The quantum defect of the 1s nd series around a charge 2 with an inner particle of mass 3 and charge −1

In atomic units and in the continuum, with a fixed centre, H = p₁²/6 + p₂²/2 − 2/r₁ − 2/r₂ + 1/r₁₂. Write its levels with L = 2 and even parity as −6 + εₙ, for n = 3, 4, …, and bound εₙ.

Final and intermediate bounds are rounded outwards (lower ones down, upper ones up), with their coefficients rounded in the safe direction. Gaps come from the printed bounds.

1. Projection. Let P put particle 1 in e^(−6r), at −6. States orthogonal to P lie above −3/2 − 2 = −7/2 even without repulsion. As ⟨r₁²⟩ = 1/12 ≤ 0.289², Pr₁₂P ≤ √(r² + 0.289²)P, with r = r₂. By Cauchy–Schwarz 1/r₁₂ ≥ P(Pr₁₂P)⁻¹P, so the εₙ lie above the d levels of V = −2/r + 1/√(r² + 0.289²).

2. Tangents. With y = r/0.289, the repulsion is 0.289f(y)/r², where f = y²/√(1 + y²). Its slope y(y² + 2)/(1 + y²)^(3/2) rises until y = √2 and then stays above 1, so f lies above its tangents of slope at most 1, whose coefficients are rounded down here. Each gives a Coulomb potential with a 1/r² term, which is solved by lowering ℓ and n by some δ. The rows include the best of six tangents tried.
At y = 8/15, the line 0.836y − 0.196 gives V ≥ −1.164/r − 0.0567/r², δ = 2.5 − √(2.5² − 0.1134) ≤ 0.0228 and ε₃ ≥ −1.164²/(2·2.9772²) ≥ −0.07643.
At y = 3/4, the line 0.984y − 0.288 gives V ≥ −1.016/r − 0.0833/r², δ = 2.5 − √(2.5² − 0.1666) ≤ 0.0336 and ε₃ ≥ −1.016²/(2·2.9664²) ≥ −0.05866.
At y² = (√5 − 1)/2, the line y − 0.301 gives V ≥ −1/r − 0.0870/r², δ = 2.5 − √(2.5² − 0.174) ≤ 0.0351 and ε₃ ≥ −1²/(2·2.9649²) ≥ −0.05688.

3. Trial states. The cloud of e^(−6r) has the potential 1/r − (6 + 1/r)e^(−12r) < 1/r. So outer orbitals of charge 1 give εₙ ≤ −1/(2n²), by min–max. In particular ε₃ ≤ −1/18 ≤ −0.05555.

Result: −0.05688 ≤ ε₃ ≤ −0.05555. Relative to the fully screened binding energy, 1/18, the gaps are 37.6% (slope 0.836), 5.6% (slope 0.984) and 2.4% (slope 1). Higher up, with the best of these lines each time:
−0.03181 ≤ −1²/(2·3.9649²) ≤ ε₄ ≤ −1/32 = −0.03125
−0.02029 ≤ −1²/(2·4.9649²) ≤ ε₅ ≤ −1/50 = −0.02
−0.01031 ≤ −1²/(2·6.9649²) ≤ ε₇ ≤ −1/98 ≤ −0.01020
−0.0012544 ≤ −1²/(2·19.9649²) ≤ ε₂₀ ≤ −1/800 = −0.00125
Every member's quantum defect lies between 0 and 0.0351.

Second case. With a fixed centre, H = p₁²/6 + p₂²/2 − 3/r₁ − 3/r₂ + 1/r₁₂. Write its levels with L = 2 and even parity as −27/2 + εₙ, for n = 3, 4, …, and bound εₙ.

1. Projection. Let P put particle 1 in e^(−9r), at −27/2. States orthogonal to P lie above −27/8 − 9/2 = −63/8 even without repulsion. As ⟨r₁²⟩ = 1/27 ≤ 0.193², Pr₁₂P ≤ √(r² + 0.193²)P, with r = r₂. By Cauchy–Schwarz 1/r₁₂ ≥ P(Pr₁₂P)⁻¹P, so the εₙ lie above the d levels of V = −3/r + 1/√(r² + 0.193²).

2. Tangents. With y = r/0.193, the repulsion is 0.193f(y)/r², where f = y²/√(1 + y²).
At y = 8/15, the line 0.836y − 0.196 gives V ≥ −2.164/r − 0.0379/r², δ = 2.5 − √(2.5² − 0.0758) ≤ 0.0153 and ε₃ ≥ −2.164²/(2·2.9847²) ≥ −0.26284.
At y = 3/4, the line 0.984y − 0.288 gives V ≥ −2.016/r − 0.0556/r², δ = 2.5 − √(2.5² − 0.1112) ≤ 0.0224 and ε₃ ≥ −2.016²/(2·2.9776²) ≥ −0.22921.
At y² = (√5 − 1)/2, the line y − 0.301 gives V ≥ −2/r − 0.0581/r², δ = 2.5 − √(2.5² − 0.1162) ≤ 0.0234 and ε₃ ≥ −2²/(2·2.9766²) ≥ −0.22573.

3. Trial states. The cloud of e^(−9r) has the potential 1/r − (9 + 1/r)e^(−18r) < 1/r. So outer orbitals of charge 2 give εₙ ≤ −2/n², by min–max. In particular ε₃ ≤ −2/9 ≤ −0.22222.

Result: −0.22573 ≤ ε₃ ≤ −0.22222. Relative to the fully screened binding energy, 2/9, the gaps are 18.3% (slope 0.836), 3.1% (slope 0.984) and 1.6% (slope 1). Higher up, with the best of these lines each time:
−0.1265 ≤ −2²/(2·3.9766²) ≤ ε₄ ≤ −1/8 = −0.125
−0.08076 ≤ −2²/(2·4.9766²) ≤ ε₅ ≤ −2/25 = −0.08
−0.04110 ≤ −2²/(2·6.9766²) ≤ ε₇ ≤ −2/49 ≤ −0.04081
−0.005012 ≤ −2²/(2·19.9766²) ≤ ε₂₀ ≤ −1/200 = −0.005
Every member's quantum defect lies between 0 and 0.0234.

Third case. With a fixed centre, H = p₁²/6 + p₂²/2 − 4/r₁ − 4/r₂ + 1/r₁₂. Write its levels with L = 2 and even parity as −24 + εₙ, for n = 3, 4, …, and bound εₙ.

1. Projection. Let P put particle 1 in e^(−12r), at −24. States orthogonal to P lie above −6 − 8 = −14 even without repulsion. As ⟨r₁²⟩ = 1/48 ≤ 0.145², Pr₁₂P ≤ √(r² + 0.145²)P, with r = r₂. By Cauchy–Schwarz 1/r₁₂ ≥ P(Pr₁₂P)⁻¹P, so the εₙ lie above the d levels of V = −4/r + 1/√(r² + 0.145²).

2. Tangents. With y = r/0.145, the repulsion is 0.145f(y)/r², where f = y²/√(1 + y²).
At y = 8/15, the line 0.836y − 0.196 gives V ≥ −3.164/r − 0.0285/r², δ = 2.5 − √(2.5² − 0.057) ≤ 0.0115 and ε₃ ≥ −3.164²/(2·2.9885²) ≥ −0.56045.
At y = 3/4, the line 0.984y − 0.288 gives V ≥ −3.016/r − 0.0418/r², δ = 2.5 − √(2.5² − 0.0836) ≤ 0.0168 and ε₃ ≥ −3.016²/(2·2.9832²) ≥ −0.51106.
At y² = (√5 − 1)/2, the line y − 0.301 gives V ≥ −3/r − 0.0437/r², δ = 2.5 − √(2.5² − 0.0874) ≤ 0.0176 and ε₃ ≥ −3²/(2·2.9824²) ≥ −0.50592.

3. Trial states. The cloud of e^(−12r) has the potential 1/r − (12 + 1/r)e^(−24r) < 1/r. So outer orbitals of charge 3 give εₙ ≤ −9/(2n²), by min–max. In particular ε₃ ≤ −1/2 = −0.5.

Result: −0.50592 ≤ ε₃ ≤ −0.5. Relative to the fully screened binding energy, 1/2, the gaps are 12.1% (slope 0.836), 2.2% (slope 0.984) and 1.2% (slope 1). Higher up, with the best of these lines each time:
−0.2838 ≤ −3²/(2·3.9824²) ≤ ε₄ ≤ −9/32 ≤ −0.2812
−0.1813 ≤ −3²/(2·4.9824²) ≤ ε₅ ≤ −9/50 = −0.18
−0.09231 ≤ −3²/(2·6.9824²) ≤ ε₇ ≤ −9/98 ≤ −0.09183
−0.011270 ≤ −3²/(2·19.9824²) ≤ ε₂₀ ≤ −9/800 = −0.01125
Every member's quantum defect lies between 0 and 0.0176.